Counting the bound states of a Hulthén potential with exponential terms

A particle in three dimensions has H = −∇² + V with V = −2/(e^r − 1) − 2e^(−r) (ħ²/2m = 1). How many levels E₀ < E₁ < … lie below the continuum among s states? Also enclose the highest of them.

Bounds are rounded outwards (lower ones down, upper ones up). Gaps and percentages come from the rounded numbers as printed.

All levels below are those among s states. On u = rψ, with u(0) = 0, H acts as −u″ + Vu. Put z = 1 − e^(−r) ∈ (0, 1), so that z′ = 1 − z and V = 2z − 2/z. The continuum starts at 0, which is also the min–max value of any level that doesn't exist.

The Hulthén potential V₀ = −4/z has levels eₙ = −(4 + (n + 1)²)²/(2n + 2)² while (n + 1)² < 4, and a continuum from −4. Since
  z(V − V₀ − 4) = 2 − 4z + 2z² = 2(1 − z)² ≥ 0
min–max gives E₁ ≥ −4 + 4 = 0. So there is at most one level among s states.

The state u = z e^(−ar) has ⟨zⁿ⁺¹⟩/⟨zⁿ⟩ = (n + 3)/(2a + n + 3), and kinetic energy a(a + 1). So ⟨H⟩ = a(a + 1) − 2(a + 1) + 6/(2a + 3), which has a minimum near a = 0.787, and a = 3/4 gives E₀ ≤ 21/16 − 7/2 + 4/3 = −41/48 < −0.854. That is below 0, so the count among s states is exactly one.

For real W(r), integrating ‖u′ + Wu‖² by parts gives H = A†A + U, with A = d/dr + W and U = V + W′ − W² (it is enough to treat u that vanish near r = 0). As A†A ≥ 0, E₀ ≥ inf U, and a number lies under U if the difference can be written with no negative term. With W = a/z + b, U = −(a² + a)/z² + (−2ab + a − 2)/z − b² + 2z, and inf U is largest near a = −1.00 and b = 1.81. For W = 7/4 − 1/z,
  W′ = 1/z² − 1/z and W² = 1/z² − 7/(2z) + 49/16
  U = 1/(2z) − 49/16 + 2z
  z(U + 17/16) = 1/2 − 2z + 2z² = 2(z − 1/2)² ≥ 0
so E₀ ≥ −17/16 > −1.063.

So −1.063 ≤ E₀ ≤ −0.854, a gap of 24% of its binding energy. Numerically (uncertified) E₀ ≈ −0.8631. On the same scale the lower bound misses it by 23%, and the upper by 1.1%.